An electron and a repulsive charge in a disc with a magnetic field and a Robin wall: local-energy bounds

In effective atomic units, H = ½(−i∇ + A)² + 1/r acts in the 2D continuum region r < 6, with ∂ψ/∂r = −½ψ at r = 6. The vector potential A_φ = 0.125r describes a uniform field B = 0.25. States go as e^(imφ). Bound E, the lowest level with m = −1, from both sides. Levels are counted within that sector.

Bounds, including intermediate ones, are rounded outwards (lower ones down, upper ones up). Gaps and shortfalls come from the printed numbers.

Here ½(m/r + A_φ)² = 0.5/r² − 0.125 + 0.0078125r². Since 1/r − 0.125 + 0.0078125r² ≥ 0.25, and the lowest level without it is at least 0.1208, E ≥ 0.3708.

Put r = 6x and write the radial function as r f(x). On 0 < x < 1,
  Hf = [−4x f″ − 12f′ + (48 − 36x + 81x³)f]/(288x).
The boundary condition is f′(1) = −4f(1). If f > 0 inside, E lies between the extremes of the local energy e = Hf/f (Barta). For e to stay finite, f needs f′(0) = 4f(0) (the cusp).

For f = a₀ + a₁x + a₂x² that means 4a₀ − a₁ = 0 and 4a₀ + 5a₁ + 6a₂ = 0, so f = 1 + 4x − 4x². Then e = (284 − 336x + 225x² + 324x³ − 324x⁴)/(288 + 1152x − 1152x²), which is least near x = 0.53 and greatest at x = 0, so 0.333 ≤ E ≤ 71/72.

Degree 4 allows:
  f = 1 + 4x − 8x³ + 4x⁴,
  f′ = 4 − 24x² + 16x³,
  f″ = −48x + 48x²,
  288x·Hf = 156x + 336x² − 687x³ + 804x⁴ − 144x⁵ − 648x⁶ + 324x⁷,
  e = (52 + 112x − 229x² + 268x³ − 48x⁴ − 216x⁵ + 108x⁶)/(96 + 384x − 768x³ + 384x⁴).
Expand both polynomials in x^j(1 − x)^(6 − j):
j | numerator | denominator | ratio
0 | 52 | 96 | 0.542
1 | 424 | 960 | 0.442
2 | 1111 | 3360 | 0.331
3 | 1512 | 4992 | 0.303
4 | 1282 | 3360 | 0.382
5 | 448 | 960 | 0.467
6 | 47 | 96 | 0.490
The denominators are positive, so f has no other zero and e is a weighted mean of the ratios. Rows 3 and 0, rounded outwards, prove 0.302 ≤ E ≤ 0.542. Subdivision sharpens that to 0.351 ≤ E ≤ 0.542, with e least near x = 0.45.

Degree 8 does better:
  f = 4 + 16x + 5x² − 37x³ − 27x⁴ + 61x⁵ + 4x⁶ − 36x⁷ + 13x⁸,
  f′ = 16 + 10x − 111x² − 108x³ + 305x⁴ + 24x⁵ − 252x⁶ + 104x⁷,
  f″ = 10 − 222x − 324x² + 1220x³ + 120x⁴ − 1512x⁵ + 728x⁶,
  288x·Hf = 464x + 1884x² + 960x³ − 7208x⁴ + 3537x⁵ + 4071x⁶ − 8219x⁷ + 6861x⁸ − 144x⁹ − 2916x¹⁰ + 1053x¹¹,
  e = (464 + 1884x + 960x² − 7208x³ + 3537x⁴ + 4071x⁵ − 8219x⁶ + 6861x⁷ − 144x⁸ − 2916x⁹ + 1053x¹⁰)/(1152 + 4608x + 1440x² − 10656x³ − 7776x⁴ + 17568x⁵ + 1152x⁶ − 10368x⁷ + 3744x⁸).
Expand both polynomials in x^j(1 − x)^(10 − j):
j | numerator | denominator | ratio
0 | 464 | 1152 | 0.4028
1 | 6524 | 16128 | 0.4045
2 | 38796 | 94752 | 0.4094
3 | 123976 | 304992 | 0.4065
4 | 235657 | 586944 | 0.4015
5 | 281997 | 698688 | 0.4036
6 | 214935 | 522720 | 0.4112
7 | 100851 | 247392 | 0.4077
8 | 29106 | 72864 | 0.3995
9 | 4900 | 12096 | 0.4051
10 | 343 | 864 | 0.3970
Rows 10 and 6, rounded outwards, prove 0.3969 ≤ E ≤ 0.4112. Subdivision sharpens that to 0.3969 ≤ E ≤ 0.4062, with e least at x = 1.

The next level in the sector is Δ ≈ 0.427 higher. Polynomials fitted to flatten e about a numerical solution's energy, checked exactly, give:
degree | lower | upper | gap/Δ | seconds
4 | 0.371 | 0.433 | 0.15 | 0.009
6 | 0.398 | 0.410 | 0.028 | 0.01
8 | 0.40399 | 0.40481 | 0.0019 | 0.01
10 | 0.404397 | 0.404438 | 9.6e-5 | 0.02
13 | 0.404417361 | 0.404417407 | 1.1e-7 | 0.03

At E ≈ 0.4044 the eigenfunction's series begins 1 + 4x + 1.24x² − 9.18x³ − 5.71x⁴ + 10.4x⁵, and f/4 begins 1 + 4x + 1.25x² − 9.25x³ − 6.75x⁴ + 15.3x⁵. The printed f of degree 8 has ⟨r⟩ ≈ 4.202, against 4.208 for the eigenfunction (both uncertified). Its bounds are 0.022 Δ apart, while its mean energy is only 1.3e-5 Δ above E (from unrounded values). The comparison bound falls short of the best upper bound by 0.079 Δ (potential's minimum).

Local-energy bounds on the same level with ∂ψ/∂r = −σψ at r = 6:
σ | lower | upper
0 | 0.32918 | 0.32919
0.2 | 0.36784 | 0.36785
2 | 0.46346 | 0.46347
∞ (ψ = 0) | 0.50129 | 0.50130